Is there a gap in a qutrit chain with the move 11 ↔ 20?

Each site of an infinite chain has the states |0⟩, |1⟩, |2⟩, and H = Σhᵢ, where hᵢ acts on 2 consecutive sites as P₁ + P₂, with orthogonal projectors on
P₁: |11⟩ − |20⟩
P₂: the span of |02⟩, |10⟩, |21⟩
Bound Δ, the infimum of the positive spectrum over all finite defects and domain walls between zero-energy states.

All bounds are rounded outwards (lower ones down, upper ones up). The percentage width comes from the printed bounds, as does the percentage after “at least”, which is rounded down.

The moves conserve the count N(1) + 2N(2). Up to period 3, the repeating patterns on which no term acts are 0 and 2.

Upper bounds. H maps a finite defect in such patterns only to other shapes and positions of it, and any positive level among these is at least Δ. A search of thousands of defects for low levels gave these examples:
- …222 000… and …222 11 000… form a closed class, which stays in place. On it 2H = [[1,−1], [−1,5]]. Here the lowest level is (3 − √5)/2 ≤ 0.3820.
- …000 12 000…, …000 111 000… and …000 201 000… form a closed class, which stays in place. On it 2H = [[1,−1,0], [−1,4,−1], [0,−1,5]]. Here the lowest level is at most 0.3383, a root of 4x³ − 20x² + 27x − 7.
- …000 1111 222…, …000 2011 222…, …000 1201 222…, …000 1120 222… and …000 2020 222… form a closed class, which stays in place. On it 2H = [[3,−1,−1,−1,0], [−1,4,0,0,−1], [−1,0,1,0,0], [−1,0,0,4,−1], [0,−1,0,−1,8]]. Here the lowest level is at most 0.238183, a root of 4x⁴ − 32x³ + 78x² − 63x + 11.

On 3 sites, h₁+h₂ splits the strings on which it acts into connected classes:
002 (and 7 more with this spectrum): 1
011 020 (and 3 more with this spectrum): [[1,−1], [−1,3]]/2, characteristic polynomial 2x² − 4x + 1, eigenvalues (2 − √2)/2, (2 + √2)/2
021 (and 2 more with this spectrum): 2
111 120 201: [[2,−1,−1], [−1,1,0], [−1,0,1]]/2, eigenvalues 0, 1/2, 3/2

Lower bounds. Let εₘ be the least nonzero level of m consecutive terms with open ends. Terms more than 1 apart commute, so their products are ≥ 0, and ‖h‖ ≤ 1. Squaring the block and adding its translates, as Knabe did, then gives Δ ≥ (mεₘ − 1)/(m − 1), which no length below makes positive. Gosset and Mozgunov's weights j(m + 1 − j) on the terms give (28/27)(ε₆ − 3/28) at m = 6. More flexibly, a semidefinite program makes Σᵢⱼhᵢhⱼ/(m − |i − j|) − γΣhᵢ/m + Y⊗1 − 1⊗Y ≥ 0 on the block, where Y acts on the excited states of m − 1 terms, within each class of strings that they connect. Over all translates Y cancels and only distant products are missing, so H² ≥ γH and Δ ≥ γ.
m | largest matrix | εₘ ≥ | in the class of | Gosset–Mozgunov | unknowns in Y | γ | seconds
2 | 3 | 0.2928 | 011 | none | 4 | fails (≈ −0.41) | 0.02
3 | 5 | 0.0974 | 1111 | none | 26 | fails (≈ −0.23) | 0.04
4 | 8 | 0.1339 | 00111 | none | 111 | 0.211 | 0.5
5 | 13 | 0.1339 | 000111 | none | 400 | 0.238182 | 2
6 | 21 | 0.1339 | 0000111 | 0.0277 | – | not run | 0.5

What mattered at m = 5. Each version of that inequality is limited by a worst block state (uncertified), whose products at distance 0, 1, … add up to about the best γ, in units of its energy. With Y = 0 it has 8, 25, 34, 25, 8% of its energy on successive terms (averaged over degenerate states), whereas Y forces equal shares.
version | % of its energy in the leading parts of h | products by distance | γ
Y = 0 | P₁: 67, P₂: 33 | 1.000, −1.083, ≈0, ≈0, ≈0 | none
no products beyond distance 1 | P₁: 63, P₂: 37 | 1.000, −1.245 | none
full | P₁: 82, P₂: 18 | 1.000, −0.979, 0.118, 0.088, 0.012 | 0.238182

So 0.238182 ≤ Δ ≤ 0.238183, a width of under 0.001% of the upper bound. The level ε₆ ≤ 0.1340, with 8, 25, 17, 17, 25, 8% of its energy on successive terms (averaged over its degenerate states), lies at least 43% below Δ: the ends put it inside the bulk gap.